Hydrogen in a hard sphere with a magnetic field

In atomic units and without spin, H = ½(p + A)² − 1/r, with A = 0.45(−y, x, 0), in the continuum ball r < 3, with ψ = 0 at its wall. Enclose E, the lowest level with L_z = −1 and odd parity in z. Levels are counted within that sector.

Bounds are rounded outwards (lower ones and floors down, upper ones up). Gaps come from the printed numbers.

Split off U = 0.10125(x² + y²), which is at least 0 in the ball. The rest, including 0.45L_z, separates, and local energies bound its first levels:
level | orbital | at least
1 | 3d | 0.842
2 | 5g | 2.787
3 | 4d | 3.459

Try f = r²(3 − r)Y(2, −1), where Y(ℓ, m) are normalized spherical harmonics with Condon–Shortley signs.
  (x² + y²)Y(2, −1) = r²[(4/7)Y(2, −1) − (2√6/21)Y(4, −1)], and ⟨r²⟩ = 252/55.
With ⟨½p²⟩ = 2 and ⟨1/r⟩ = 1/2, ⟨H⟩ ≈ 2 − 0.5 − 0.45 + 0.26509, so E ≤ 1.316, and the variance is 1.949. Temple's bound E ≥ ⟨H⟩ − variance/(ρ − ⟨H⟩) needs a floor ρ under level 2 but above ⟨H⟩, and 2.787 is one.

To raise it, replace U by sU, so that every level rises with s. A floor ρ for one level then stays valid at larger s. There, each negative root of (H − ρ)v = μ(H − ρ)²v in a basis gives a floor ρ + 1/μ for one of the levels below (Lehmann). With 56 polynomials, and each s chosen beforehand from their Ritz values:
s | floor used | new floors, from level 1 | seconds, given the matrices
1 | 3.459 for level 3 | 1.053, 3.023 | 0.003
With ρ = 3.023 as the floor for level 2, the single function f gives about 1.3151 − 1.949/1.708, so E ≥ 0.1. Four orthogonal functions, each normalized, do better:
function | row of H | row of H² | coefficient
r²(3 − r)Y(2, −1) | 1.3151, 0.9403, −0.1152, 0 | 3.6788, 10.2271, −0.6672, −0.3928 | 100
r²(3 − r)(r − 21/10)Y(2, −1) | 0.9403, 4.5284, −0.0715, −0.0883 | 10.2271, 42.6968, −0.9560, −1.6671 | −23
r⁴(3 − r)Y(4, −1) | −0.1152, −0.0715, 3.7476, 2.0903 | −0.6672, −0.9560, 25.2892, 53.6001 | 6
r⁴(3 − r)(r − 33/14)Y(4, −1) | 0, −0.0883, 2.0903, 9.2561 | −0.3928, −1.6671, 53.6001, 192.1269 | −2
That mixture has ⟨H⟩ ≈ 11216.2848/10569 ≈ 1.0612, ⟨H²⟩ ≈ 12189.4264/10569 ≈ 1.1533 and variance 0.0272, so 1.047 ≤ E ≤ 1.062.

Lehmann's lower bound is Temple's for the best mixture. Here it and Ritz's upper bound use polynomials in r, x, y and z that vanish at the wall, and Δ ≈ 1.97 is the distance to level 2.
degree | functions | Lehmann from 2.787 | Lehmann from 3.023 | Ritz | gap/Δ | seconds, given the matrices
3 | 1 | −0.1 | 0.1 | 1.4 | 0.66 | 0.003
4 | 2 | 1.045 | 1.047 | 1.061 | 0.0071 | 0.003
5 | 4 | 1.0489 | 1.0502 | 1.0562 | 0.0030 | 0.003
6 | 6 | 1.05362 | 1.05374 | 1.05401 | 1.4e-4 | 0.005
7 | 9 | 1.053922 | 1.053946 | 1.053964 | 9.1e-6 | 0.004
9 | 16 | 1.053957659 | 1.053957668 | 1.053957712 | 2.2e-8 | 0.004

The best function has ⟨x² + y²⟩ ≈ 2.01 (f has 2.62), and its largest weights are 0.9977 on Y(2, −1), 0.0022 on Y(4, −1) and 1.7e-6 on Y(6, −1) (uncertified).

Scaling the applied field:
factor | steps in s | level 2's floor before | after | lower | upper
0.1 | 0 | 3.192 | 3.192 | 1.24999 | 1.25000
0.3 | 0 | 3.102 | 3.102 | 1.17743 | 1.17744
0.7 | 0 | 2.922 | 2.922 | 1.08315 | 1.08316
1 | 1 | 2.787 | 3.023 | 1.05395 | 1.05396
1.3 | 1 | 2.652 | 3.040 | 1.05627 | 1.05628